Delsarte–Yudin bounds for 34 axes on ℝP⁵ with the flat-topped repulsion exp(−(r/0.8)³)

N = 34 undirected axes in ℝ⁶ act as classical particles. Two at an angle θ have the distance r = sin θ. The energy E sums exp(−(r/0.8)³) over all 561 pairs, and E₀ is its minimum. Particles may coincide.

Bounds are rounded outwards (lower ones down, upper ones up). Gaps and the slack on the trial come from the printed bounds.

Write exp(−(r/0.8)³) as f(t), with t = cos²θ. The zonal polynomials of ℝP⁵ are P₁ = (6t − 1)/5, P₂ = (80t² − 48t + 3)/35, P₃ = (112t³ − 120t² + 30t − 1)/21, P₄ = (2304t⁴ − 3584t³ + 1680t² − 240t + 5)/165, P₅ = (5632t⁵ − 11520t⁴ + 8064t³ − 2240t² + 210t − 3)/143, … By the addition theorem, each structure factor S_k = 1 + (1/17) Σ_pairs P_k(t) is a sum of squares. For h = Σ c_k P_k,
E = 578 c₀ − 17 h(1) + Σ_pairs (f − h) + 17 Σ_(k≥1) c_k S_k,
so E₀ ≥ 578 c₀ − 17 h(1) if h ≤ f and c₁, c₂, … ≥ 0. Numerically f = 0.248 + 0.641 P₁ + 0.246 P₂ − 0.0538 P₃ − 0.0552 P₄ − 0.0161 P₅ − 0.00377 P₆ + … The negative P₃ term rules out h = f.

Linear programs find h, and interval arithmetic proves h ≤ f. The dual optimum (uncertified) gives a particle w partners at each contact point t, and its first negative S_k shows the least degree worth trying next.
degree | t (w) with w ≥ 0.01 | f(t) | lower bound | next S_k ≤ −0.002 (k ≤ 14) | seconds
1 | 0.141 (33) | 0.211 | 118.61 | S₂ = −1.1 | 0.03
2 | 0.125 (32.4), 1 (0.62) | 0.202, 1 | 121.81 | – | 0.04

The best of 300 descents puts the particles on 27 sites, to within r = 0.02: 7 sites holding 2 and 20 sites holding 1. Between sites t runs from 5×10⁻⁵ to 0.503. Its S_k start 0.0059, 0.10, 2.5, 0.88, 1.5, 1.5. Its verified energy gives 121.81 ≤ E₀ ≤ 122.93. Random positions average 139.00, so the correlation energy (the amount that the upper bound saves) is 16.07. Relative to the correlation energy, the gap is 27% at degree 1 and 7.0% at 2.

A short certificate is exactly
h = 0.24009 + 0.581 P₁ + 0.1789 P₂,
with h ≤ f proved on 18 subintervals. It has h(1) = 0.99999 against f(1) = 1, so E₀ ≥ 121.77. Its slack on the trial is 1.16. From unrounded values, the S_k supply 32.5% of that, including S₁ (5.0%) and S₂ (27.5%). The table shares out the rest, assigning the trial's pairs to the nearest local minimum of f − h.
t | P₁, P₂ | f | h | pairs | share of slack
0.125 | −0.05, −0.05 | 0.20218 | 0.20210 | 554 | 67.5%
1 | 1, 1 | 1.00000 | 0.99999 | 7 | under 0.1%

The same h gives E₀ ≥ 0.120045N² − 0.499995N for every N.
N | lower | trial's sites × occupancy | upper
32 | 106.92 | 2×2 + 28×1 | 108.16
33 | 114.22 | 4×2 + 25×1 | 115.49
34 | 121.77 | 7×2 + 20×1 | 122.93
35 | 129.55 | 8×2 + 19×1 | 130.78
36 | 137.57 | 10×2 + 16×1 | 138.62

Must particles come close? If all pairs have r ≥ r₀, h ≤ f is only needed there, and degree 14 gives E ≥ 122.21 for r₀ = 0.2, E ≥ 122.59 for r₀ = 0.3 and E ≥ 123.00 for r₀ = 0.4. The last exceeds the upper bound, so every ground state has a pair with r < 0.4.